From D towards DQG, one inequality at a time: triplet diaminocarbene (H₂NCNH₂) with C–N1 at 2.3 Å, (6e, 6o)

The model geometry, chosen for the triplet, is C2, with these bond lengths in Å: each C–N 1.38; N1–H1, N2–H4 1.02; N1–H2, N2–H3 1.01. Angles: N2–C–N1 124°, H1–N1–C 117°, H2–N1–C 115°. Dihedrals: N2–C–N1–H1 −80°, H2–N1–C–N2 147°. From there C–N1 is set to 2.3 Å, the pieces moving rigidly. H is the Coulomb Hamiltonian of 6 electrons in the 6 natural orbitals of a triplet CASSCF/def2-SVP solution, with 9 inner orbitals kept full. This finite model is defined by its integrals in double precision, and its lower bounds say nothing about the continuum.

Orbitals (main atomic weights):
1: σ(N2–H4); N2 2p 50%, H4 1s 36%
2: on C; C 2s 66%, C 2p 28%
3: π*(C–N1); C 2p 50%, N1 2p 46%
4: mixed; N1 2p 47%, C 2p 46%
5: π*(C–N2); C 2p 81%, N2 2p 10%
6: σ*(N2–H4); H4 1s 56%, N2 2p 26%

The determinant Φ with occupations |221100⟩ and unpaired spins up lies at −148.7839 hartree. E is H's lowest triplet eigenvalue, in millihartree (mEh) from there, and −E will be called the correlation energy. Starting from the D lower bound, how much does each short violated inequality of type Q or G buy?

Energy bounds are rounded outwards (lower ones down, upper ones up). The gaps and percentages that follow come from the printed numbers.

⟨H⟩ is linear in the one- and two-electron density matrices (the moments), so its minimum under conditions that every state obeys is a lower bound, here certified in interval arithmetic. The minimizing moments are called the optimum. With annihilators a, occupations n = a†a and their total N, ⟨B†B⟩ ≥ 0 for any linear combination B of monomials aa (D), a†a† (Q) or a†a (G). With S_z = S = 1, the sum rules are ⟨X(N↑ − 4)⟩ = ⟨X(N↓ − 2)⟩ = ⟨XS₊⟩ = 0 for X = 1 or a†a.

Full CI (189 triplet functions) gives a state Ψ with the leading weights |221100⟩ 0.964, |201120⟩ 0.018, |021102⟩ 0.0082, |211110⟩ 0.0032, |212010⟩ 0.0025, |210210⟩ 0.0019 and occupations 1.982, 1.954, 1.000, 0.999, 0.046, 0.018. Ψ proves E ≤ −35.537 and is numerically exact, so a lower bound's gap to that is its own slack. D gives E ≥ −2383.1, a gap of 6606% of the correlation energy, and DQG gives E ≥ −35.895 (1.0%, in 0.9 s). Each step below finds a few monomials that expose a violation in the last optimum, imposes the condition on all their combinations (a small block of its matrix), and minimizes again. Progress is given as a share of the way from D to DQG. Moments are uncertified, and those of the D optimum include the occupations 2.980, 2.920, 0.011, 0.010, 0.074, 0.004.

Step 1. The optimum violates G on orbitals 1 [σ(N2–H4)] and 2 [on C]. For B = a†₁↑a₂↑, B†B = (1−n₁↑)n₂↑ = n₂↑ − n₁↑n₂↑ has the mean 0.008 in Ψ, but −3.863 in that optimum. Then E ≥ −1708.6, up by 674.5, and 29% of the way.

Step 2. The optimum violates G on orbitals 1 [σ(N2–H4)] and 2 [on C]. For B = a†₁↑a₂↓, B†B = (1−n₁↑)n₂↓ = n₂↓ − n₁↑n₂↓ has the mean 0.008 in Ψ, but −2.729 in that optimum. Then E ≥ −1438.3, up by 270.3, and 40% of the way.

Step 3. The optimum violates G on orbitals 1 [σ(N2–H4)] and 3 [π*(C–N1)]. For B = a†₁↑a₃↑, B†B = (1−n₁↑)n₃↑ = n₃↑ − n₁↑n₃↑ has the mean 0.009 in Ψ, but −2.317 in that optimum. Then E ≥ −1323.9, up by 114.4, and 45% of the way.

Step 4. The optimum violates G on orbitals 1 [σ(N2–H4)] and 4 [mixed]. For B = a†₁↑a₄↑, B†B = (1−n₁↑)n₄↑ = n₄↑ − n₁↑n₄↑ has the mean 0.008 in Ψ, but −2.983 in that optimum. Then E ≥ −1250.9, up by 73.0, and 48% of the way.

Step 5. The optimum violates G on orbitals 1 [σ(N2–H4)] and 2 [on C]. For B = a†₂↑a₁↓, B†B = n₁↓(1−n₂↑) = n₁↓ − n₁↓n₂↑ has the mean 0.019 in Ψ, but −1.376 in that optimum. Then E ≥ −1198.0, up by 52.9, and 50% of the way.

Step 6. The optimum violates G on orbitals 1 [σ(N2–H4)] and 5 [π*(C–N2)]. For B = a†₁↑a₅↑, B†B = (1−n₁↑)n₅↑ = n₅↑ − n₁↑n₅↑ has the rounded mean 0.000 in Ψ, but −1.944 in that optimum. Then E ≥ −1123.4, up by 74.6, and 54% of the way.

Step 7. The optimum violates Q on orbital 1 [σ(N2–H4)]. For B = a†₁↑a†₁↓, B†B = (1−n₁↑)(1−n₁↓) = 1 − n₁↑ − n₁↓ + n₁↑n₁↓ has the mean 0.008 in Ψ, but −0.974 in that optimum. Then E ≥ −756.5, up by 366.9, and 69% of the way.

Step 8. The optimum violates G on orbitals 2 [on C], 3 [π*(C–N1)] and 4 [mixed]. Take B₁ = a†₄↑a₂↑ and B₂ = a†₃↑a₂↑.
rounded mean of | Ψ | after step 7
B₁†B₁ = n₂↑(1−n₄↑) = n₂↑ − n₂↑n₄↑ | 0.004 | 0.411
B₂†B₂ = n₂↑(1−n₃↑) = n₂↑ − n₂↑n₃↑ | 0.003 | −0.346
B₁†B₂ = −n₂↑a†₃↑a₄↑ | −0.003 | 1.129
The last column's −0.346 for B₂ is already impossible, and the cross term makes it worse. For B = B₁ − B₂, ⟨B†B⟩ = 0.411 − 0.346 − 2×1.129 = −2.193, against 0.013 in Ψ. Then E ≥ −714.4, up by 42.1, and 71% of the way.

Step 9. The optimum violates G on orbitals 1 [σ(N2–H4)], 2 [on C], 3 [π*(C–N1)] and 6 [σ*(N2–H4)]. Take B₁ = a†₃↑a₆↑ and B₂ = a†₂↑a₁↑.
rounded mean of | Ψ | after step 8
B₁†B₁ = (1−n₃↑)n₆↑ = n₆↑ − n₃↑n₆↑ | 0.000 | 0.271
B₂†B₂ = n₁↑(1−n₂↑) = n₁↑ − n₁↑n₂↑ | 0.019 | −0.179
B₁†B₂ = a†₆↑a₃↑a†₂↑a₁↑ = a†₂↑a†₆↑a₃↑a₁↑ | 0.000 | −0.776
The last column's −0.179 for B₂ is already impossible, and the cross term makes it worse. For B = B₁ + B₂, ⟨B†B⟩ = 0.271 − 0.179 − 2×0.776 = −1.460, against 0.019 in Ψ. Then E ≥ −706.5, up by 7.9, and 71% of the way.

Step 10. The optimum violates G on orbitals 1 [σ(N2–H4)], 3 [π*(C–N1)] and 4 [mixed]. Take B₁ = a†₄↑a₃↑ and B₂ = a†₁↑a₃↑.
rounded mean of | Ψ | after step 9
B₁†B₁ = n₃↑(1−n₄↑) = n₃↑ − n₃↑n₄↑ | 0.004 | 0.009
B₂†B₂ = (1−n₁↑)n₃↑ = n₃↑ − n₁↑n₃↑ | 0.009 | 0.000
B₁†B₂ = −n₃↑a†₁↑a₄↑ | −0.001 | −0.932
In the last column B₂ has a mean square of about zero, which by Cauchy–Schwarz leaves no room for such a cross term. For B = B₁ + B₂, ⟨B†B⟩ = 0.009 + 0.000 − 2×0.932 = −1.855, against 0.011 in Ψ. Then E ≥ −682.5, up by 24.0, and 72% of the way.

Some later steps, taken in the same way:
step | type | the block's lowest eigenvalue | E ≥ | of the way | gap over −E
15 | Q | −0.61 | −621.1 | 75% | 1648%
20 | G | −0.44 | −568.3 | 77% | 1499%
30 | G | −0.34 | −509.7 | 80% | 1334%
40 | G | −0.28 | −451.8 | 82% | 1171%

At step 10, withdrawing the block of step 1, 2, 3, 4, 5, 6, 7, 8, 9 or 10 would cost 17.8, 7.8, under 0.1, 52.5, 32.5, 10.0, 339.7, 49.1, 16.3 or 24.0 mEh. After step 40, the whole matrices still have an eigenvalue of −0.61 in Q and −1.4 in G.